A ladder of bounds on the lowest ¹Σ⁺ and ³Σ⁺ levels of two electrons on charges 1 and 1/2 at R = 5 bohr

Two electrons move in the continuum around fixed point charges: X(1) and X(2) are a distance R apart, where R = 5. In atomic units Ĥ = h₁ + h₂ + 1/r₁₂, with h = −∇²/2 − 1/r_X(1) − (1/2)/r_X(2). Energies omit the Coulomb energy among the centres, (1/2)/5 = 0.1. The point group is C∞v, of whose rotations about the z axis only multiples of 45° are used to sort the states. In each of the sectors ¹Σ⁺ (totally symmetric) and ³Σ⁺, the levels are E₀ ≤ E₁ ≤ …, with each multiplet counted once. Enclose E₀.

Bounds are rounded outwards (lower ones and ρ down, upper ones up). Percentage gaps come from the printed numbers.

The simplest bound unites the centres. With the hydrogen-like g_A = −∇²/2 − 1.5/r_A, h = (2/3)g_X(1) + (1/3)g_X(2), so dropping the repulsion and filling each g's shells gives at least −2.25 for singlets (1s²) and −1.40625 for triplets (1s 2s). The states of h below −0.054 are counted by the eigenvalues above 1 of its Birman–Schwinger kernel. Expanding that in 1300 Sturmians, with a bound on the rest, shows that eigenvalue number 31 is at most 0.973, so there are only 30: 10×σ + 6×π + 3×δ + φ. Gaussian orbitals |i⟩ approximate those, and 3×σ + 2×π more allow for correlation. Bounds on their residuals prove h ≥ Σ eᵢ|i⟩⟨i| − 0.054(1 − P), where P projects on all 37. These are the main ones used below, with their radius about the centre of charge, their mean inverse distance from each kind of centre (which shows where they sit) and their e:

orbital | √⟨r²⟩ | ⟨1/r_X(1)⟩ | ⟨1/r_X(2)⟩ | e
1σ | 2.35 | 0.99 | 0.21 | −0.6015
2σ | 3.96 | 0.26 | 0.54 | −0.3164
3σ | 6.42 | 0.27 | 0.13 | −0.1876
4σ | 5.9 | 0.23 | 0.26 | −0.1541
5σ | 9.0 | 0.14 | 0.18 | −0.1288
6σ | 13 | 0.13 | 0.08 | −0.0936

¹Σ⁺ has 13·14/2 (σ⊗σ) + 8·9/2 (π⊗π) + 3·4/2 (δ⊗δ) + 1·2/2 (φ⊗φ) = 134 configurations. ³Σ⁺ has 13·12/2 (σ⊗σ) + 8·7/2 (π⊗π) + 3·2/2 (δ⊗δ) = 109 configurations. Without repulsion a configuration has its bare energy, the sum of its e. A state with an electron outside P is only known to lie above −0.6015 − 0.054 = −0.6555, a ceiling on every bound from these orbitals. Bazley's projection restores part of the repulsion: by Cauchy–Schwarz, 1/r₁₂ is at least the operator that is (Q r₁₂ Q)⁻¹ on a set Q of configurations and 0 elsewhere, so that replacement lowers every level.

Alone in Q, a configuration is lifted by 1/⟨r₁₂⟩, which is less than its true ⟨1/r₁₂⟩, while the others stay at their bare energies. The lowest few are:

sector | configuration | bare | ⟨r₁₂⟩ | bare + 1/⟨r₁₂⟩ | ⟨1/r₁₂⟩
¹Σ⁺ | (1σ)² | −0.6015 − 0.6015 = −1.2030 | 2.208 | −0.75 | 0.621
¹Σ⁺ | 1σ 2σ | −0.6015 − 0.3164 = −0.9179 | 4.950 | −0.72 | 0.259
¹Σ⁺ | 1σ 3σ | −0.6015 − 0.1876 = −0.7891 | 5.443 | −0.61 | 0.258
¹Σ⁺ | 1σ 4σ | −0.6015 − 0.1541 = −0.7556 | 6.001 | −0.59 | 0.235
¹Σ⁺ | 1σ 5σ | −0.6015 − 0.1288 = −0.7303 | 9.318 | −0.62 | 0.135
³Σ⁺ | 1σ 2σ | −0.6015 − 0.3164 = −0.9179 | 5.196 | −0.73 | 0.218
³Σ⁺ | 1σ 3σ | −0.6015 − 0.1876 = −0.7891 | 5.598 | −0.61 | 0.213
³Σ⁺ | 1σ 4σ | −0.6015 − 0.1541 = −0.7556 | 6.143 | −0.59 | 0.203
³Σ⁺ | 1σ 5σ | −0.6015 − 0.1288 = −0.7303 | 9.332 | −0.62 | 0.127
³Σ⁺ | 1σ 6σ | −0.6015 − 0.0936 = −0.6951 | 11.33 | −0.61 | 0.113

With Q made of all configurations of the lowest orbitals (24 s in all), each sector's first two levels are bounded as follows:

orbitals | size of Q in ¹Σ⁺ | E₀ ≥ | E₁ ≥ | size of Q in ³Σ⁺ | E₀ ≥ | E₁ ≥
1 | 1 | −0.9179 | −0.7891 | 0 | −0.9179 | −0.7891
2 | 3 | −0.7891 | −0.7711 | 1 | −0.7891 | −0.7556
4 | 4 | −0.7891 | −0.7700 | 1 | −0.7891 | −0.7556
5 | 7 | −0.7705 | −0.7556 | 3 | −0.7556 | −0.7303
7 | 16 | −0.7701 | −0.6951 | 10 | −0.7253 | −0.6951
13 | 22 | −0.7696 | −0.6951 | 13 | −0.7251 | −0.6951
18 | 47 | −0.7692 | −0.6906 | 34 | −0.7248 | −0.6727
30 | 83 | −0.7688 | −0.6904 | 63 | −0.7245 | ceiling
33 | 101 | −0.7675 | −0.6887 | 79 | −0.7235 | ceiling
37 | 134 | −0.7612 | −0.6844 | 109 | −0.7222 | ceiling

For a normalized ψ of K symmetrized correlated Gaussians, λ = ⟨Ĥ⟩ is an upper bound and r = (Ĥ − λ)ψ is the residual. If λ < ρ ≤ E₁, then (Ĥ − E₀)(Ĥ − ρ) ≥ 0, which gives Temple's E₀ ≥ λ − ‖r‖²/(ρ − λ). Even with half its kinetic energy, h is certified to stay above −1.16. So with T the electrons' kinetic energy and any s > 0, Ĥ + c ≥ (T + s)/2 for c = 2.32 + s/2. Dividing the product by Ĥ + c discounts the residual's short wavelengths, and gives the weighted bound E₀ ≥ λ − μ(ρ + c)/(ρ − λ) for a certified μ ≥ 2⟨r|(T + s)⁻¹|r⟩. Both norms are rounded up far enough to cover the rounding of λ.

¹Σ⁺ has ρ = −0.685, s = 0.5 and c = 2.57:

K | λ | ‖r‖² | μ | Temple's bound | weighted bound | seconds
4 | −0.735 | 0.228 | 0.0307 | −5.30 | −1.893 | 0.2
8 | −0.746 | 0.183 | 0.0132 | −3.75 | −1.154 | 0.5
16 | −0.7520 | 0.105 | 0.00244 | −2.32 | −0.8207 | 1
32 | −0.75309 | 0.0448 | 0.000340 | −1.412 | −0.76251 | 1.9
64 | −0.753227 | 0.0171 | 3.10×10⁻⁵ | −1.004 | −0.754084 | 4.7
128 | −0.7532389 | 0.00663 | 2.03×10⁻⁶ | −0.8504 | −0.7532950 | 14
256 | −0.75323955 | 0.00378 | 3.39×10⁻⁷ | −0.8087 | −0.75324892 | 46

In the last row ρ − λ = 0.06823955, so the weighted bound subtracts 3.39×10⁻⁷·1.885/0.06823955 ≤ 0.00000937.

³Σ⁺ has ρ = −0.656, s = 0.5 and c = 2.57:

K | λ | ‖r‖² | μ | Temple's bound | weighted bound | seconds
4 | −0.709 | 0.226 | 0.0181 | −4.98 | −1.363 | 0.2
8 | −0.7171 | 0.154 | 0.00623 | −3.24 | −0.9123 | 0.5
16 | −0.7197 | 0.0872 | 0.00143 | −2.09 | −0.7627 | 0.8
32 | −0.72035 | 0.0345 | 0.000186 | −1.257 | −0.72589 | 1.9
64 | −0.720429 | 0.0162 | 1.76×10⁻⁵ | −0.972 | −0.720952 | 4.7
128 | −0.7204358 | 0.00556 | 1.33×10⁻⁶ | −0.8068 | −0.7204754 | 13
256 | −0.72043627 | 0.00349 | 2.14×10⁻⁷ | −0.7746 | −0.72044263 | 46

In the last row ρ − λ = 0.06443627, so the weighted bound subtracts 2.14×10⁻⁷·1.914/0.06443627 ≤ 0.00000636.

Here are the lower bounds together. In brackets is each one's gap to the best upper bound, relative to the ionization energy (the ion's ground energy, from a separate trial function, less this level's upper bound: −0.601 + 0.753 = 0.152 for ¹Σ⁺, −0.601 + 0.720 = 0.119 for ³Σ⁺).

method | ¹Σ⁺ | ³Σ⁺
united centres | −2.25 (985%) | −1.407 (577%)
bare | −1.2030 (296%) | −0.9179 (166%)
Bazley, one configuration | −0.9179 (108%) | −0.7891 (58%)
Bazley, 37 orbitals | −0.7612 (5.2%) | −0.7222 (1.5%)
Temple | −0.8087 (36%) | −0.7746 (46%)
weighted | −0.75324892 (0.0062%) | −0.72044263 (0.0053%)
E₀ ∈ | [−0.75324892, −0.75323955] | [−0.72044263, −0.72043627]

³Σ⁺ − ¹Σ⁺ is in [0.03279692, 0.03281265], and the first row whose bound on ³Σ⁺ proves that order is "Bazley, 37 orbitals". Adding 0.1 for the centres puts ¹Σ⁺ below −0.653, at least 0.028 below separated centres with one 1s electron on a charge 1 and one 1s electron on a charge 1/2 (−1/2 − 1/8 = −0.625). Adding 0.1 for the centres puts ³Σ⁺ above −0.621, at least 0.004 above separated centres with one 1s electron on a charge 1 and one 1s electron on a charge 1/2. The lowest triplet is ³Σ⁺, as the same methods give at least −0.6555 in every other sector. The last trial functions have these means, which are not bounds (Σ runs over the electrons, and equivalent centres are averaged):

state | kinetic energy | r₁₂ | 1/r₁₂ | Σ1/r_X(1) | Σ1/r_X(2)
¹Σ⁺ | 0.566 | 4.78 | 0.268 | 1.292 | 0.591
³Σ⁺ | 0.643 | 6.26 | 0.178 | 1.186 | 0.711